Proving Temple's hypothesis for ¹A₁ and ³B₂ in LiH₂³⁺ (isosceles triangle with apex angle 150°, R = 1.25 bohr)

Two electrons move in the continuum around fixed nuclei: H(1) and H(2) are each a distance R from Li, at an angle of 150°, where R = 1.25. In atomic units Ĥ = h₁ + h₂ + 1/r₁₂, with h = −∇²/2 − 1/r_H(1) − 3/r_Li − 1/r_H(2). Energies omit the nuclear repulsion, 2·3/1.25 + 1/2.415 ≈ 5.214. The point group is C2v, with H(1) at (0, 1.21, −0.19), Li at (0, 0, 0.13) and H(2) at (0, −1.21, −0.19). In each of the sectors ¹A₁ (totally symmetric) and ³B₂ (transforming like y), the levels are E₀ ≤ E₁ ≤ …, with each multiplet counted once. How much repulsion must a bound on E₁ keep for Temple's inequality to bound E₀?

Bounds are rounded outwards (lower ones and ρ down, upper ones up). Gaps and widths come from the printed numbers, and the gaps are rounded up.

For a normalized ψ of K symmetrized correlated Gaussians, λ = ⟨Ĥ⟩ is an upper bound and r = (Ĥ − λ)ψ is the residual. If λ < ρ ≤ E₁, then (Ĥ − E₀)(Ĥ − ρ) ≥ 0, which gives Temple's E₀ ≥ λ − ‖r‖²/(ρ − λ). Even with half its kinetic energy, h is certified to stay above −11.1. So with T the electrons' kinetic energy and any s > 0, Ĥ + c ≥ (T + s)/2 for c = 22.2 + s/2. Dividing the product by Ĥ + c discounts the residual's short wavelengths, and gives the weighted bound E₀ ≥ λ − μ(ρ + c)/(ρ − λ) for a certified μ ≥ 2⟨r|(T + s)⁻¹|r⟩. Both norms are rounded up far enough to cover the rounding of λ.

The states of h below −0.61 are counted by the eigenvalues above 1 of its Birman–Schwinger kernel. Expanding that in 1950 Sturmians, with a bound on the rest, shows that eigenvalue number 31 is at most 0.938, so there are only 30: 13×a₁ + 7×b₂ + 7×b₁ + 3×a₂. Gaussian orbitals |i⟩ approximate those, and 6×a₁ + 3×b₂ + 3×b₁ + a₂ more, marked °, allow for correlation. Bounds on their residuals prove h ≥ Σ eᵢ|i⟩⟨i| − 0.61(1 − P), where P projects on all 43. These are the main ones used below, with their radius about the centre of charge, their mean inverse distance from each kind of centre (which shows where they sit) and their e:

orbital | √⟨r²⟩ | ⟨1/r_H(1)⟩ | ⟨1/r_Li⟩ | e
1a₁ | 0.588 | 0.81 | 3.00 | −6.108
1b₂ | 1.37 | 1.02 | 0.91 | −2.901
2a₁ | 1.52 | 0.86 | 0.99 | −2.558
3a₁ | 1.6 | 0.61 | 0.90 | −2.236
4a₁ | 2.1 | 0.64 | 0.58 | −1.542
2b₂ | 2.3 | 0.54 | 0.54 | −1.391
3b₂ | 3.0 | 0.46 | 0.47 | −1.286
6a₁ | 3.2 | 0.40 | 0.48 | −1.198
4b₂ | 3.5 | 0.38 | 0.35 | −0.836
5b₂ | 4.0 | 0.30 | 0.31 | −0.776
6b₂ | 4.5 | 0.30 | 0.30 | −0.773
8b₂° | 2.4 | 0.73 | 0.94 | −0.192
17a₁° | 2.9 | 0.72 | 1.24 | −0.067
19a₁° | 1.1 | 0.97 | 3.35 | 3.039

Without repulsion a configuration has its bare energy, the sum of its e. A state with an electron outside P is only known to lie above −6.108 − 0.61 = −6.718, a ceiling on every bound from these orbitals. Bazley's projection restores part of the repulsion: by Cauchy–Schwarz, 1/r₁₂ is at least the operator that is (Q r₁₂ Q)⁻¹ on a set Q of configurations and 0 elsewhere, so that replacement lowers every level. A bound is set either by an eigenvalue of the matrix inside Q or by something left outside. Q starts from the lowest two configurations. Each later step adds the lowest one outside if that holds the bound down, and otherwise the one that gains most at that step. The first few give a certificate: with their bare energies D on a diagonal and a rounded matrix M ≥ Q r₁₂ Q, completing squares in D + M⁻¹ − x leaves as many negative ones as there are eigenvalues below x. That is done with the exact M⁻¹ and shown rounded, without terms under 0.0005, and rounding M and x can leave it a little below the table's row for the same configurations. The conclusions use each table's last row, and not these short certificates. Each table also shows how far below λ the two bounds on E₀ fall with that ρ, rounded up.

¹A₁ has 19·20/2 (a₁⊗a₁) + 10·11/2 (b₂⊗b₂) + 10·11/2 (b₁⊗b₁) + 4·5/2 (a₂⊗a₂) = 310 configurations. With K = 128 (11 s), λ = −10.4939518, ‖r‖² = 0.427, s = 5, c = 24.7 and μ = 2.36×10⁻⁶.

added to Q | its bare energy | ρ set by | ρ | ρ − λ | Temple gap | weighted gap
nothing |  | 1a₁ 2a₁ | −8.666 | 1.8279518 | 0.234 | 0.0000208
(1a₁)² | −6.108 − 6.108 = −12.216 | 1a₁ 2a₁ | −8.666 | 1.8279518 | 0.234 | 0.0000208
1a₁ 2a₁ | −6.108 − 2.558 = −8.666 | 1a₁ 3a₁ | −8.344 | 2.1499518 | 0.199 | 0.0000180
1a₁ 3a₁ | −6.108 − 2.236 = −8.344 | Q's matrix | −7.965 | 2.5289518 | 0.169 | 0.0000157
1a₁ 6a₁ | −6.108 − 1.198 = −7.306 | Q's matrix | −7.945 | 2.5489518 | 0.168 | 0.0000156
1a₁ 17a₁° | −6.108 − 0.067 = −6.175 | Q's matrix | −7.931 | 2.5629518 | 0.167 | 0.0000155
1a₁ 19a₁° | −6.108 + 3.039 = −3.069 | Q's matrix | −7.918 | 2.5759518 | 0.166 | 0.0000154
all 310 |  | Q's matrix | −7.843 | 2.6509518 | 0.162 | 0.0000151

Dropping the repulsion already gives ρ > λ. For the first three, with x = −7.966:

rows of M | rows of M⁻¹, to four decimals | diagonal of D + M⁻¹ − x
0.731  −0.203  −0.134 | 1.4399  0.1848  0.1123 | −2.8101
−0.203  1.505  0.126 | 0.1848  0.6928  −0.0414 | −0.0072
−0.134  0.126  1.511 | 0.1123  −0.0414  0.6752 | 0.2972

The quadratic form is about −2.810(v₁ − 0.066v₂ − 0.040v₃)² + 0.302(v₃ − 0.113v₂)² + 0.0012v₂². Outside Q nothing is below 1a₁ 4a₁ at −7.650, so E₁ ≥ −7.966, against the table's −7.965.

³B₂ has 19·10 (a₁⊗b₂) + 10·4 (b₁⊗a₂) = 230 configurations. With K = 256 (36 s), λ = −8.2428628, ‖r‖² = 0.243, s = 5, c = 24.7 and μ = 1.90×10⁻⁶.

added to Q | its bare energy | ρ set by | ρ | ρ − λ | Temple gap | weighted gap
nothing |  | 1a₁ 2b₂ | −7.499 | 0.7438628 | 0.327 | 0.0000440
1a₁ 1b₂ | −6.108 − 2.901 = −9.009 | 1a₁ 2b₂ | −7.499 | 0.7438628 | 0.327 | 0.0000440
1a₁ 2b₂ | −6.108 − 1.391 = −7.499 | 1a₁ 3b₂ | −7.394 | 0.8488628 | 0.287 | 0.0000388
1a₁ 3b₂ | −6.108 − 1.286 = −7.394 | Q's matrix | −7.049 | 1.1938628 | 0.204 | 0.0000281
1a₁ 8b₂° | −6.108 − 0.192 = −6.300 | Q's matrix | −7.041 | 1.2018628 | 0.203 | 0.0000280
1a₁ 6b₂ | −6.108 − 0.773 = −6.881 | Q's matrix | −7.032 | 1.2108628 | 0.201 | 0.0000278
1a₁ 5b₂ | −6.108 − 0.776 = −6.884 | Q's matrix | −7.031 | 1.2118628 | 0.201 | 0.0000278
all 230 |  | Q's matrix | −7.022 | 1.2208628 | 0.200 | 0.0000276

Dropping the repulsion already gives ρ > λ. For the first three, with x = −7.05:

rows of M | rows of M⁻¹, to four decimals | diagonal of D + M⁻¹ − x
1.462  −0.086  −0.330 | 0.7038  0.0253  0.0812 | −1.2552
−0.086  2.227  0.051 | 0.0253  0.4501  −0.0051 | 0.0011
−0.330  0.051  2.843 | 0.0812  −0.0051  0.3613 | 0.0173

The quadratic form is about −1.255(v₁ − 0.020v₂ − 0.065v₃)² + 0.0225(v₃ − 0.155v₂)² + 0.0011v₂². Outside Q nothing is below 1a₁ 4b₂ at −6.944, so E₁ ≥ −7.05, against the table's −7.049.

Below, E₀ is enclosed by λ and the smallest gap. Separate Ritz calculations bound E₁ from above. The width of E₀'s enclosure is given relative to the ionization energy (the ion's ground energy, from a separate trial function, less this level's upper bound: −6.106 + 10.493 = 4.387 for ¹A₁, −6.106 + 8.242 = 2.136 for ³B₂).

sector | leading configurations of E₀ → E₁ (uncertified) | E₀ | width | E₁ | E₁ − E₀
¹A₁ | (1a₁)² (97%) → 1a₁ 2a₁ (91%) | [−10.4939669, −10.4939518] | 0.00034% | [−7.843, −7.802] | [2.650, 2.692]
³B₂ | 1a₁ 1b₂ (98%) → 1a₁ 2b₂ (92%) | [−8.2428904, −8.2428628] | 0.0013% | [−7.022, −7.009] | [1.220, 1.234]

The second Ritz value of ψ's Gaussians, −7.761 in ¹A₁ and −6.977 in ³B₂, is above E₁ and would be a false ρ. The lowest triplet is ³B₂, as the same methods give ³A₁ ≥ −7.978, ³B₁ ≥ −7.692 and ³A₂ ≥ −7.008.